Bounds on the magnetization curve of the spin-1/2 Heisenberg antiferromagnet on a bond-depleted simple cubic lattice, J = (3/4, 1, 2/3)

Spins 1/2 sit on an infinite simple cubic lattice with 1/12 of its bonds removed. Its 3D cell has four sites (A1, A2, B1, B2), and A2(0,1,1) is A2 shifted by (0,1,1) cells. Each cell's eleven bonds form three symmetry classes:
class 1, J₁ = 3/4: A1–A2, A1–A2(0,1,1) (making chains)
class 2, J₂ = 1: B1–B2 (making dimers)
class 3, J₃ = 2/3: A1–B1(0,1,0), A1–B1(1,1,1), A1–B2, A1–B2(1,1,0), A2–B1, A2–B1(1,1,0), A2–B2(1,0,0), A2–B2(0,0,−1) (making sheets)
H = Σ J Sᵢ·Sⱼ − h Σ Sᶻᵢ counts each bond once, with ħ = 1. Bound the ground-state energy per site e at every h ≥ 0, and the field h* at which all spins become polarized.

Decimal bounds and ranges are rounded outwards (lower ends down, upper ends up). Gaps and the trial energy's size come from the rounded bounds.

Let c₁, c₂, c₃ be the mean of ⟨S·S⟩ over each class, and m that of ⟨Sᶻ⟩, which by site letter is m = (1/2)m(A) + (1/2)m(B). Then e = (3/8)c₁ + (1/4)c₂ + (4/3)c₃ − hm. A piece with total spin T has Tᶻ ≤ T, so any rising line under its levels, plotted against T, is an operator inequality in Tᶻ. Averaged over the piece's symmetry copies, it holds for these means in any state. S₁, S₂, … are a piece's spins as listed, and a sum of spins shares its letter with its quantum number.

The bond A1–A2 has levels −3/4, 1/4 at T = 0, 1, so c₁ ≥ max[−3/4, 2m(A) − 3/4].
The bond B1–B2 likewise gives c₂ ≥ max[−3/4, 2m(B) − 3/4].
The bond A1–B1(0,1,0) likewise gives c₃ ≥ max[−3/4, m(A) + m(B) − 3/4].
(a) On the six-arm star {A1, A2, B2, B1(0,1,0), A2(0,1,1), B2(1,1,0), B1(1,1,1)}, K = S₂+…+S₇ and T = S₁+K give S₁·K = (1/2)T(T+1) − (1/2)K(K+1) − 3/8. Its lowest level for each T is −1, −3/2, −2, 3/2 at T = 1/2, 3/2, 5/2, 7/2, and Tᶻ averages to 3m(A) + 4m(B). So
  2c₁ + 4c₃ ≥ max[−2, (21/2)m(A) + 14m(B) − 43/4].
(b) On the five-arm star {B1, A2, B2, A1(0,−1,0), A2(−1,−1,0), A1(−1,−1,−1)}, K = S₂+…+S₆ and T = S₁+K give S₁·K = (1/2)T(T+1) − (1/2)K(K+1) − 3/8. Its lowest level for each T is −3/4, −5/4, −7/4, 5/4 at T = 0, 1, 2, 3, and Tᶻ averages to 4m(A) + 2m(B). So
  c₂ + 4c₃ ≥ max[−7/4, 12m(A) + 6m(B) − 31/4].
(c) On the square {A1, B1, A2, B2} (opposite corners first), K = S₁+S₂, L = S₃+S₄ and T = K+L give K·L = (1/2)T(T+1) − (1/2)L(L+1) − (1/2)K(K+1). Its lowest level for each T is −2, −1, 1 at T = 0, 1, 2, and Tᶻ averages to 2m(A) + 2m(B). So
  c₁ + c₂ + 2c₃ ≥ max[−2, 2m(A) + 2m(B) − 2, 4m(A) + 4m(B) − 3].

Minimizing e under these, with c₁ ≤ 1/4, c₂ ≤ 1/4, c₃ ≤ 1/4, |m(A)| ≤ 1/2 and |m(B)| ≤ 1/2, gives a broken line:
h | optimal c₁, c₂, c₃ | optimal m(A), m(B) | e ≥
0 to 5/12 | −1/2, −3/4, −1/4 | 1/8, 0 | −17/24 − (1/16)h
5/12 to 13/6 | −1/4, −1/4, −3/8 | 1/8, 1/4 | −21/32 − (3/16)h
13/6 to 19/6 | −1/2, 0, −1/4 | 1/8, 3/8 | −25/48 − (1/4)h
19/6 to 25/6 | −5/8, 1/4, −3/16 | 1/16, 1/2 | −27/64 − (9/32)h
above 25/6 | 1/4, 1/4, 1/4 | 1/2, 1/2 | 47/96 − (1/2)h
As e is concave in h, and its slope is at least −1/2, only the corners need proof, each by a positive combination of the inequalities:
  h = 0: e = (5/48)c₂ + (3/8)(c₁ + 2c₃) + (7/48)(c₂ + 4c₃) ≥ −5/64 − 3/8 − 49/192 = −17/24
  h = 5/12: e = (13/48)(c₁ + 2c₃) + (7/48)(c₂ + 4c₃) + (5/48)(c₁ + c₂ + 2c₃ − 2m(A) − 2m(B)) ≥ −13/48 − 49/192 − 5/24 = −47/64
  h = 13/6: e = (7/12)(c₃ − m(A) − m(B)) + (1/8)(c₁ + 2c₃) + (1/4)(c₁ + c₂ + 2c₃ − 2m(A) − 2m(B)) ≥ −7/16 − 1/8 − 1/2 = −17/16
  h = 19/6: e = (1/4)(c₁ − 2m(A)) + (1/4)(c₂ − 2m(B)) + (13/12)(c₃ − m(A) − m(B)) + (1/8)(c₁ + 2c₃) ≥ −3/16 − 3/16 − 13/16 − 1/8 = −21/16
  h = 25/6: e = (1/4)(−m(B)) + (3/8)(c₁ − 2m(A)) + (1/4)(c₂ − 2m(B)) + (4/3)(c₃ − m(A) − m(B)) ≥ −1/8 − 9/32 − 3/16 − 1 = −51/32

Trial states give upper bounds. In the cone state the spins have azimuth 0° at A1, 180° at A2, 0° at B1, 180° at B2, advancing by 180°, 180° and 180° per cell along the axes, and one polar angle θ. So e ≤ −(47/96) sin²θ + (47/96) cos²θ − (1/2)h cos θ, which is least at cos θ = (12/47)h, up to 1.
State 1 has all spins up: c₁ = 1/4, c₂ = 1/4, c₃ = 1/4 and m = 1/2, so e ≤ 47/96 − (1/2)h.

The pieces are added one at a time below. Gaps are relative to 0.489, the size of the trial energy at h = 0. The last column is what the inequalities allow once e is at most the trial energy, before that is rounded.
h | e ≥ from bonds | with (a) | with (b) | with (c) | e ≤ | gap | m over its saturated value
0 | −1.469 | −0.928 | −0.709 | −0.709 | −0.489 (cone) | 45% | ≤ 0.52
1 | −1.469 | −0.990 | −0.873 | −0.844 | −0.553 (cone) | 60% | ≤ 0.66
2 | −1.469 | −1.131 | −1.076 | −1.032 | −0.744 (cone) | 59% | 0.03 to 0.79
3 | −1.469 | −1.287 | −1.279 | −1.271 | −1.064 (cone) | 42% | 0.25 to 0.91
4 | −1.553 | −1.547 | −1.547 | −1.547 | −1.510 (state 1) | 7.6% | 0.48 to 1.00

Above h = 25/6 the lower bound equals the polarized state's energy, so h* ≤ 25/6. The cone is lower than that state up to h = 47/12. Small tilts εu, with u = −5, 5, −4, 4 on A1, A2, B1, B2 and reversed with each step along the first, second or third axis, do better. As Σ(uᵢ − uⱼ)² is 200, 64 and 648 by class, they change a cell's energy by ε²/2 times hΣSᵢuᵢ² − ΣJSᵢSⱼ(uᵢ − uⱼ)² = 41h − 323/2, which is negative for h < 323/82. So 3.939 ≤ h* ≤ 4.167.